Replacing the long-range repulsion in a 13-dot piece of the square lattice by a short-range lower bound

The dots, with one orbital each, lie on a square grid:

 1   2   3   4
 5   6   7   8   9  10
    11          12  13

The 16 nearest-neighbour bonds are 1–2–3–4, 5–6–7–8–9–10, 12–13, 1–5, 2–6, 3–7, 4–8, 6–11, 9–12 and 10–13. The Hamiltonian is H = −t Σ hᵢⱼ + U Σ nᵢ↑nᵢ↓ + Σ Vᵢⱼnᵢnⱼ, where hᵢⱼ = Σσ (c†ᵢσ cⱼσ + h.c.) hops along a bond. Here t = 1 and U = 20, so energies are in units of t. The last sum has each pair of dots once. At r spacings apart, Vᵢⱼ is 8/r rounded to 0.01.

E₀ is the lowest energy of this finite extended Hubbard model with three electrons. How much of the repulsion can a short-range model keep, while staying below it as an operator?

Bounds are rounded outwards (lower ones down, upper ones up), and the uniform repulsion W is rounded down. Errors come from the printed numbers.

Up to one-body terms the repulsion is ½Σᵢⱼ Vᵢⱼnᵢnⱼ, with Vᵢᵢ = U. Some of its rows are:
dot 1: 20.00, 8.00, 4.00, 2.67, 8.00, 5.66, 3.58, 2.53, 1.94, 1.57, 3.58, 1.79, 1.49
dot 2: 8.00, 20.00, 8.00, 4.00, 5.66, 8.00, 5.66, 3.58, 2.53, 1.94, 4.00, 2.22, 1.79
dot 3: 4.00, 8.00, 20.00, 8.00, 3.58, 5.66, 8.00, 5.66, 3.58, 2.53, 3.58, 2.83, 2.22
dot 4: 2.67, 4.00, 8.00, 20.00, 2.53, 3.58, 5.66, 8.00, 5.66, 3.58, 2.83, 3.58, 2.83
dot 5: 8.00, 5.66, 3.58, 2.53, 20.00, 8.00, 4.00, 2.67, 2.00, 1.60, 5.66, 1.94, 1.57
dot 6: 5.66, 8.00, 5.66, 3.58, 8.00, 20.00, 8.00, 4.00, 2.67, 2.00, 8.00, 2.53, 1.94

Put xᵢ = nᵢ − ρᵢ, with ρ = (0.41, 0.11, 0.27, 0.3, 0.4, 0.12, 0.18, 0.17, 0.07, 0.29, 0.04, 0.13, 0.51) rounded from the density of H's numerical ground state and adjusted so that Σxᵢ = 0; all eigenvalues below are on such neutral vectors. If V − W is positive semidefinite on them, dropping ½x·(V − W)x can only lower the energy. This is Onsager's argument, and it leaves the repulsion W and a one-body potential. The simpler model's ground state, tried in the full H, also gives an upper bound. A uniform on-site W can be as large as V's least eigenvalue, 8.453, whose charge pattern is (0.23, −0.40, 0.39, −0.22, −0.22, 0.46, −0.43, 0.33, −0.15, 0.09, −0.07, 0.03, −0.03). With W = 8.45, the dropped term's mean in H's numerical ground state is spread over V's eigenvectors as follows.

eigenvalue v | ⟨x²⟩ along it | ½(v − 8.45)⟨x²⟩
8.453 | 0.1941 | 0.0003
9.358 | 0.2036 | 0.092
10.093 | 0.2516 | 0.207
10.884 | 0.2386 | 0.290
11.969 | 0.2753 | 0.484
12.877 | 0.1527 | 0.338
13.724 | 0.2312 | 0.610
14.627 | 0.1967 | 0.608
16.274 | 0.1512 | 0.591
19.220 | 0.1050 | 0.565
24.657 | 0.0377 | 0.306
36.112 | 0.0208 | 0.288

A small semidefinite program then chooses, for each of three ranges, a W that is positive semidefinite on neutral vectors and makes that mean nearly least, and V − W ⪰ 0 is checked exactly after rounding. The longest-ranged W is not shown. The table has each entry where some W isn't 0.

dot or pair | V | W on-site | W up to one bond
1 | 20.00 | 11.19 | 14.51
2 | 20.00 | 4.83 | 12.76
3 | 20.00 | 8.70 | 12.08
4 | 20.00 | 10.61 | 14.32
5 | 20.00 | 10.05 | 13.59
6 | 20.00 | 7.44 | 13.01
7 | 20.00 | 7.70 | 11.61
8 | 20.00 | 8.44 | 13.61
9 | 20.00 | 5.38 | 9.63
10 | 20.00 | 10.70 | 15.36
11 | 20.00 | 14.29 | 11.05
12 | 20.00 | 9.98 | 11.55
13 | 20.00 | 10.34 | 16.76
1–2 | 8.00 | 0 | 2.26
1–5 | 8.00 | 0 | 2.48
2–3 | 8.00 | 0 | 2.16
2–6 | 8.00 | 0 | 1.47
3–4 | 8.00 | 0 | 2.30
3–7 | 8.00 | 0 | 0.50
4–8 | 8.00 | 0 | 2.97
5–6 | 8.00 | 0 | 2.06
6–7 | 8.00 | 0 | 2.42
6–11 | 8.00 | 0 | 3.04
7–8 | 8.00 | 0 | 1.91
8–9 | 8.00 | 0 | 2.02
9–10 | 8.00 | 0 | 1.18
9–12 | 8.00 | 0 | 0.08
10–13 | 8.00 | 0 | 4.21
12–13 | 8.00 | 0 | 2.86

Each interacting model's energy is certified by Cholesky factorization in every spin sector, in about 0.1 s. The best determinant found gives 2.657, which is 0.138 above the last row's upper bound. Errors are measured from that bound, as shares of this correlation energy.

W | largest eigenvalue of V − W | dropped term's mean in H's state | Σ⟨nᵢ↑nᵢ↓⟩ in the simpler model | E₀ ≥ | E₀ ≤ | lower bound's error
none (Hartree) | 36.11 | 13.077 | 0.88 | −19.888 | 20.743 | 16237%
uniform on-site | 27.66 | 4.379 | 0.01 | −4.191 | 5.083 | 4862%
on-site | 27.37 | 3.335 | 0.04 | −2.827 | 5.385 | 3874%
up to one bond | 18.80 | 0.924 | 0.002 | 0.697 | 3.947 | 1320%
up to two bonds | 18.01 | 0.343 | 0.003 | 2.090 | 2.897 | 311%
all of V | 0.00 | 0.000 | 0.001 | 2.518 | 2.519 | –

A lower bound loses the dropped mean plus whatever the simpler model gains by relaxing: in the row “up to one bond”, 0.924 + 0.898 = 1.822. Cutting V off in the fluctuations x, while keeping the one-body potential, isn't safe. Taking U alone or U and the bonds' Vᵢⱼ as W leaves least eigenvalues of −11.55 and −9.86 in V − W, and gives energies of about 9.274 and 3.721, both above E₀.